Quantum bond vibrations in a C₁₇H₁₃⁻ skeleton with one five-membered ring and two six-membered rings

In a Su–Schrieffer–Heeger model without Coulomb terms, 18 π electrons in all, each of spin ½, move on 17 carbon atoms, bonded along 1–2–3–4–5–6–7–8–9–10–11–12–13–14–15–16–17–12, 3–11, 4–9. The one-electron matrix h has −t on each of the 19 bonds, and each t is the coordinate of its own untruncated oscillator, with the potential (t − 1)²/κ and the quantum ω. In units of an unstrained bond's hopping, κ = 0.5 and ω = 0.05. Enclose the ground energy E, counted from the free oscillators' zero-point energy.

Bounds are rounded outwards (lower ones down, upper ones up), and both terms of a bond's energy are rounded so as to lower it. The tables' gaps come from the printed numbers.

At t = 1, det(x + h) = (x − 1)²(x + 1)²(x¹³ − 17x¹¹ + 110x⁹ − 2x⁸ − 341x⁷ + 16x⁶ + 522x⁵ − 42x⁴ − 360x³ + 44x² + 79x − 16). The occupied Hückel levels are −2.480, −2.075, −1.693, −1.374, −1.155, −1.000, −1.000, −0.526, −0.223, which before rounding give −23.051. A Lewis structure that doubles 2–3, 4–9, 5–6, 7–8, 10–11, 12–17, 13–14, 15–16, at t = 1.5, gives E ≤ −8·2.5 = −20.

At any geometry the electrons' energy is at least −tr|X| + μ, with X = h − μ, and tr|X| ≤ tr(A + XA⁻¹X)/2 for every matrix A > 0. That is quadratic in the t's, so H lies above a set of softened harmonic oscillators. For μ = 0 and a diagonal A, each atom adds −A/2. A bond gains −ct², with c the mean of 1/A on its two atoms, and its ground energy is −c/(1 − κc) + (ω/2)(√(1 − κc) − 1).
A = 2, as in McClelland's bound, gives E ≥ −17·1 − 19(0.6667 + 0.0034) = −29.7319. Better, take A = 1.4 on the one atom with one bond, 1.9 on the eleven atoms with two bonds and 2.3 on the five atoms with three bonds:
one bond of type 1–2: c = 165/266, 1 − κc = 367/532, energy −0.8992 − 0.0043
seven bonds of type 2–2: c = 10/19, 1 − κc = 14/19, energy −0.7143 − 0.0036
seven bonds of type 2–3: c = 210/437, 1 − κc = 332/437, energy −0.6326 − 0.0033
four bonds of type 3–3: c = 10/23, 1 − κc = 18/23, energy −0.5556 − 0.0029
So E ≥ −(1·1.4 + 11·1.9 + 5·2.3)/2 − 1·0.9035 − 7·0.7179 − 7·0.6359 − 4·0.5585 = −29.5141.

From above, relaxing the bonds to t = 1 + κp, with p the bond order, moves the levels to −3.16, −2.72, −2.23, −1.81, −1.49, −1.36, −1.34, −0.71, −0.33, at an elastic cost of 3.627. From the unrounded levels, that determinant gives E ≤ −26.665, and mixing in states with one phonon and one electron–hole pair gives E ≤ −26.689 (40 ms). The unrounded levels' HOMO–LUMO gap goes from 0.901 to 1.282. The tables give upper minus lower bound relative to the upper bound's gain over Hückel, here 3.638. The choice A = |X|, with μ at the Fermi level, makes the inequality exact at one geometry. At the relaxed one its diagonal is 1.34, 1.80, 1.94, 2.02, 1.72, 1.76, 1.77, 1.71, 2.06, 1.64, 2.01, 2.04, 1.73, 1.78, 1.76, 1.78, 1.73. The first two rows are worked above, and each later bound is a separate certificate with a full matrix A.
A | E ≥ | gap
a number | −29.7319 | 84%
by number of bonds | −29.5141 | 78%
|X| with every t ≈ 1.30 | −26.822 | 3.7%
|X| at the relaxed geometry | −26.758 | 1.9%
optimized (0.2 s) | −26.758 | 1.9%

At the relaxed geometry the comparison potential touches the true one and is convex, so for classical nuclei that geometry is the global minimum (to 10⁻⁶ in energy). The optimized A leaves frequencies of 0.73 to 0.88 times ω. Against the determinant it loses 0.093, 0.43% of that in the potential's minimum and 99.57% in zero-point energy, while the phonon admixture gains 0.024. Uncertified:
bonds | Hückel p | relaxed t | mean t in the lower bound
1–2 | 0.87 | 1.45 | 1.45
2–3 | 0.46 | 1.21 | 1.21
3–4 | 0.51 | 1.26 | 1.26
3–11 | 0.54 | 1.28 | 1.28
4–5 | 0.57 | 1.28 | 1.28
4–9 | 0.50 | 1.25 | 1.25
5–6 | 0.71 | 1.37 | 1.37
6–7 | 0.60 | 1.29 | 1.29
7–8 | 0.72 | 1.37 | 1.37
8–9 | 0.56 | 1.27 | 1.27
9–10 | 0.56 | 1.28 | 1.28
10–11 | 0.64 | 1.32 | 1.32
11–12 | 0.39 | 1.18 | 1.18
12–13, 12–17 | 0.61 | 1.31 | 1.31
13–14, 16–17 | 0.68 | 1.34 | 1.34
14–15, 15–16 | 0.66 | 1.33 | 1.33

one change | range of relaxed t | E ≥, relaxed A | E ≥, optimized A | E ≤ | gap
ω = 0.03 | as above | −26.721 | −26.721 | −26.679 | 1.2%
ω = 0.3 | as above | −27.217 | −27.203 | −26.790 | 11%
ω = 0.5 | as above | −27.585 | −27.548 | −26.858 | 18%
ω = 1 | as above | −28.503 | −28.374 | −26.992 | 35%
κ = 0.1 | 1.04 to 1.09 | −23.794 | −23.794 | −23.777 | 2.3%
κ = 0.2 | 1.07 to 1.18 | −24.535 | −24.535 | −24.504 | 2.1%
κ = 0.3 | 1.11 to 1.27 | −25.276 | −25.276 | −25.232 | 2.0%
κ = 1.2 | 1.37 to 2.12 | −31.950 | −31.949 | −31.808 | 1.6%
κ = 1.5 | 1.44 to 2.41 | −34.182 | −34.180 | −34.014 | 1.5%